Two strictly correlated electrons in a dot of 7 squares

In the continuous plane, the density ρ is constant on unit squares, listed with their lowest corners: A (0,0) 0.15, B (1,0) 0.2, C (0,1) 0.2, D (1,1) 0.3, E (2,1) 0.45, F (0,2) 0.3, G (1,2) 0.4. Pairs at distance d repel with w = 1/d. V is the least mean repulsion of any plan, a joint distribution of the 2 positions with density ρ.

Bounds on V are rounded outwards (lower ones down, upper ones up). Gaps come from the printed numbers.

With ∫rρ = (2.8, 3.35) and ∫r²ρ ≈ 11.93, the mean d² of a pair is at most about 2(11.93 − 19.06/2) = 4.80, which would need a fixed centre of mass. As w is falling and convex in d², V ≥ 0.456.

A plan on cell centres becomes a continuous one, with the same distances, when all particles slide together across their cells. This one gives V ≤ 0.586:
probability | cells | d² | repulsion, rounded
0.1 | AE | 5 | 0.447
0.05 | AG | 5 | 0.447
0.2 | BG | 4 | 0.500
0.2 | CE | 4 | 0.500
0.3 | DF | 2 | 0.707
0.15 | EG | 2 | 0.707

For a lower bound, take any plan and round each coordinate up or down at random, independently and without bias, to a mesh of spacing h. That adds a variance of h²/6 on average, so if w″ ≤ κ the repulsion rises by at most κh²/6 for each pair and axis, or κh²/3 in all. Lowering 1/d to (3c² − d²)/(2c³) for d < c makes κ = 2/c³. Whatever the plan, each cell's weight goes equally to its corners, giving node occupations m. So for any potential u on the nodes, the rounded plan costs at least the mesh bound, Σmu + min(repulsion − Σu), minimized over all their configurations. For h = 1 and c = 2.1, with an optimal u rounded:
y = 0, x = 0, 1, 2: m = 0.0375, 0.0875, 0.05; u = 0, 0.088, 0.043
y = 1, x = 0, 1, 2, 3: m = 0.0875, 0.2125, 0.2375, 0.1125; u = 0.094, 0.253, 0.202, 0.043
y = 2, x = 0, 1, 2, 3: m = 0.125, 0.3, 0.2875, 0.1125; u = 0.145, 0.307, 0.256, 0.091
y = 3, x = 0, 1, 2: m = 0.075, 0.175, 0.1; u = 0.054, 0.148, 0.097
Rounded down, Σmu is 0.3583 and the minimum is 0.0972, with particles at (2, 0) and (1, 2).

Finer meshes, with upper bounds from sliding plans across cells of side h (the best of which stands for V in gap/V), give
h | nodes | c | mesh bound | κh²/3, rounded up | V ≥ | V ≤ | gap/V | time
1 | 14 | 2.1 | 0.455 | 0.072 | 0.383 | 0.586 | 41% | 0.02 s
1/2 | 41 | 2 | 0.478 | 0.021 | 0.457 | 0.511 | 11% | 0.02 s
1/3 | 82 | 2 | 0.4816 | 0.0093 | 0.4723 | 0.5013 | 5.8% | 0.03 s
1/4 | 137 | 1.9 | 0.4872 | 0.0061 | 0.4811 | 0.4996 | 3.7% | 0.06 s
1/6 | 289 | 1.9 | 0.4883 | 0.0027 | 0.4856 | 0.4970 | 2.3% | 0.2 s
1/8 | 497 | 1.8 | 0.4918 | 0.0018 | 0.4900 | 0.4963 | 1.3% | 0.5 s

Averages over the finest plan (uncertified):
one electron in | its partner's position | distance
A, around (0.5, 0.5) | (1.7, 2.1) | 2.1
B, around (1.5, 0.5) | (1.3, 2.5) | 2.1
C, around (0.5, 1.5) | (2.4, 1.8) | 2.0
D, around (1.5, 1.5) | (1.2, 2.1) | 1.9
E, around (2.5, 1.5) | (0.6, 1.9) | 2.0
F, around (0.5, 2.5) | (2.1, 1.3) | 2.0
G, around (1.5, 2.5) | (1.3, 0.7) | 2.0